Ten spins with all-to-all anisotropic exchange: bounds from sums of squares

Ten spins ½ in a fully symmetric state have antiferromagnetic couplings along x and antiferromagnetic ones along y, in a field (2, 0, 20). On the 11 states of S = 5, with [S_x, S_y] = iS_z,
H = 2 S_x² + S_y² − 2 S_x − 20 S_z.
Bound the lowest eigenvalue E.

Bounds are rounded outwards (lower ones down, upper ones up). Gaps and percentages come from the printed numbers, unless stated otherwise.

A coherent state along the unit vector n has ⟨S_x²⟩ = 22.5 n_x² + 2.5, so ⟨H⟩ = 45 n_x² + 22.5 n_y² − 10 n_x − 100 n_z + 7.5. At n = (0.05, 0, √0.9975), E ≤ −92.762. At the unrounded minimum the curvatures of ⟨H⟩/S are 29.03 and 37.98, so harmonic fluctuations would lower its −92.7631 by (√37.98 − √29.03)²/4, to −92.9132 (uncertified). With m the projection on the unrounded best n, the states m = 4 and 3 lie 33.5 and 64.0 above m = 5, and |⟨5|H|3⟩| ≈ 3.34. Mixing m ≥ 3 gives E ≤ −92.9363 and m ≥ 1 gives E ≤ −92.9373.

Berezin–Lieb. H is an integral over coherent-state projectors, which resolve the identity, of a function found by S_x → 6 n_x and S_x² → 6·6.5 n_x² − 3. So E is at least that function's minimum on the sphere. The function is 78 n_x² + 39 n_y² − 12 n_x − 120 n_z − 9. Adding 60.06 (n² − 1) and completing squares, E ≥ −9 − 60.06 − 6²/138.06 − 60²/60.06 ≥ −129.261.

Real squares. Adding 1.83 times the Casimir S_x² + S_y² + S_z² = 30 gives H + 54.9 = 3.83 S_x² + 2.83 S_y² + 1.83 S_z² − 2 S_x − 20 S_z. Completing each square, E ≥ −54.9 − 1²/3.83 − 10²/1.83 ≥ −109.806. Equality would need the sharp values S_x ≈ 0.261, S_y = 0 and S_z ≈ 5.46, against ΔS_x ΔS_y ≥ |⟨S_z⟩|/2 ≈ 2.73.

Complex squares are positive too, and bring in the commutators:
A = 3.6894 S_x + 3.148 iS_y − 0.9625, A†A = 13.61167236 S_x² + 9.909904 S_y² − 7.102095 S_x − 11.6142312 S_z + 0.92640625,
B = 1.6894 S_z − 0.075 iS_y − 8.426, B†B = 0.005625 S_y² + 2.85407236 S_z² − 0.126705 S_x − 28.4697688 S_z + 70.997476.
With 1.6894 times the Casimir,
H + 50.682 = 3.6894 S_x² + 2.6894 S_y² + 1.6894 S_z² − 2 S_x − 20 S_z = A†A/3.6894 + B†B/1.6894 + r S_y² − 0.9625²/3.6894 − 8.426²/1.6894,
where r = 2.6894 − 3.148²/3.6894 − 0.075²/1.6894 ≈ 2.3×10⁻⁵ > 0. So E ≥ −50.682 − 0.9625²/3.6894 − 8.426²/1.6894 ≥ −92.959.

Diagonalization gives E ≤ −92.937383, which is about 0.174 below the best coherent state's −92.7631. Gaps are shares of that 0.174. The ground state's unrounded moments give ⟨A†A/3.6894⟩ ≈ 0.0023, ⟨B†B/1.6894⟩ ≈ 0.019 and ⟨r S_y²⟩ ≈ 6.6×10⁻⁵. The harmonic estimate is too high by 14%. The best sums of squares of polynomials of degree d in the spin give these bounds, beside the (uncertified) moments of their dual solutions. Each row has its own certificate, which isn't printed, so d = 1 can beat the rounded squares above.
d | operators | E ≥ | gap | ⟨S_x²⟩ | ⟨S_y²⟩ | ⟨S_z²⟩ | ⟨S_x⟩ | ⟨S_z⟩ | time
1 | 4 | −92.958294 | 12% | 2.20 | 2.92 | 24.88 | 0.26 | 4.99 | 40 ms
2 | 9 | −92.937384 | 0.00057% | 2.23 | 2.87 | 24.89 | 0.26 | 4.99 | 80 ms
exact | – | −92.937384 | – | 2.23 | 2.87 | 24.89 | 0.26 | 4.99 | –

For other spins, with the linear terms multiplied by S/5, the energy, that scale and each method's gap are below. The row S = 5 uses the figures above, and the others unrounded ones.
S | E ≤ | scale | Berezin–Lieb | real squares | d = 1 | d = 2
5/2 | −21.404 | 0.0852 | 22211% | 9681% | 25% | ≤0.01%
5 | −92.937 | 0.174 | 20876% | 9695% | 12% | 0.00057%
10 | −386.377 | 0.352 | 20203% | 9703% | 5.9% | ≤0.01%
20 | −1574.756 | 0.708 | 19897% | 9724% | 2.9% | ≤0.01%